Four charged spinless bosons on a sphere around a monopole

Four charged spinless bosons move on a continuous sphere of radius R = 0.5 bohr, pierced evenly by three flux quanta (all Landau levels, no Zeeman term). In units of R and ħ²/mR², and with kinetic momenta π, H = Σ½πᵢ² + ΣV over six pairs, with V = 0.5/r along the chord r. E is the lowest level with L = 0.

Bounds are rounded outwards (lower ones down, upper ones up). Gaps come from the printed numbers.

Shells l = 3/2, 5/2, 7/2, 9/2, … have energies 0.75, 3.25, 6.75, 11.25, … This symmetry first occurs in the configuration (3/2)⁴, and has 1, 1, 2, 1, 2, 1, 1, … multiplets at kinetic energies 3, 5.5, 8, 10.5, 11.5, 13, 13.5, … So r ≤ 2 gives E ≥ 3 + 6 × 0.25 = 4.5.

In Legendre polynomials 1/r = ΣPₖ and r = 4/3 − (4/5)P₁ − (4/21)P₂ − (4/45)P₃ − … By exchange symmetry and angular momentum J, that state and the first of some other symmetries have these numbers of pairs.
pair | J | ⟨1/r⟩ = ⟨P₀⟩ + ⟨P₁⟩ + … | ⟨r⟩ | L = 0 | L = 2 | L = 3 | L = 4
(3/2)², symmetric | 1 | 1 − 11/25 + 1/25 + 3/175 = 108/175 | 176/105 | 21/5 | 18/5 | 3 | 11/5
(3/2)², symmetric | 3 | 1 + 9/25 + 1/25 + 1/1225 = 1716/1225 | 2288/2205 | 9/5 | 12/5 | 3 | 19/5
For L = 0, first order is 3 + 0.5 × (2.5920 + 2.5215), so E ≤ 5.557. Bazley's V ≥ Π(ΠV⁻¹Π)⁻¹Π, with Π projecting on this configuration, puts 1/⟨r⟩ for ⟨1/r⟩, giving 3 + 0.5 × (2.5057 + 1.7347) ≈ 5.120. The untouched levels start at 5.5, so E ≥ 5.120.

Projecting V + c on all products under a kinetic cut leaves the others above cut − 6c. For example 1/(V + 3.5) ≈ 0.253 − 0.0249P₁ − 0.0201P₂ − 0.0167P₃ − … Against Rayleigh–Ritz there, relative to the Coulomb shift 2.46:
cut | multiplets | c | lower | upper | gap | time
10.5 | 4 | 0.8 | 5.353 | 5.471 | 4.8% | 80 ms
14 | 9 | 1.4 | 5.380 | 5.464 | 3.4% | 0.18 s
19.5 | 19 | 2.3 | 5.398 | 5.460 | 2.5% | 0.30 s
26.5 | 41 | 3.5 | 5.412 | 5.456 | 1.8% | 1.5 s
At the last cut c = 0 would give 5.377. Altogether 5.412 ≤ E ≤ 5.456. In the trial state's main configurations, the projected (and trial) state has weight 0.981 (0.975) in (3/2)⁴, 0.015 (0.020) in (3/2)³(5/2) and 0.003 (0.004) in (3/2)²(5/2)², and its pairs average P₁ ≈ −0.207 (−0.208), P₂ ≈ −0.008 (−0.014) and P₃ ≈ 0.015 (0.015).

The same method encloses those other symmetries' lowest levels.
symmetry | first in | first order | lowest level | against E
L = 2 | (3/2)⁴ | 3 + 0.5 × (2.2217 + 3.3620) ≈ 5.792 | [5.616, 5.698] | 0.160 to 0.286 above
L = 3 | (3/2)⁴ | 3 + 0.5 × (1.8514 + 4.2024) ≈ 6.027 | [5.753, 5.836] | 0.297 to 0.424 above
L = 4 | (3/2)⁴ | 3 + 0.5 × (1.3577 + 5.3231) ≈ 6.340 | [6.01, 6.12] | 0.554 to 0.708 above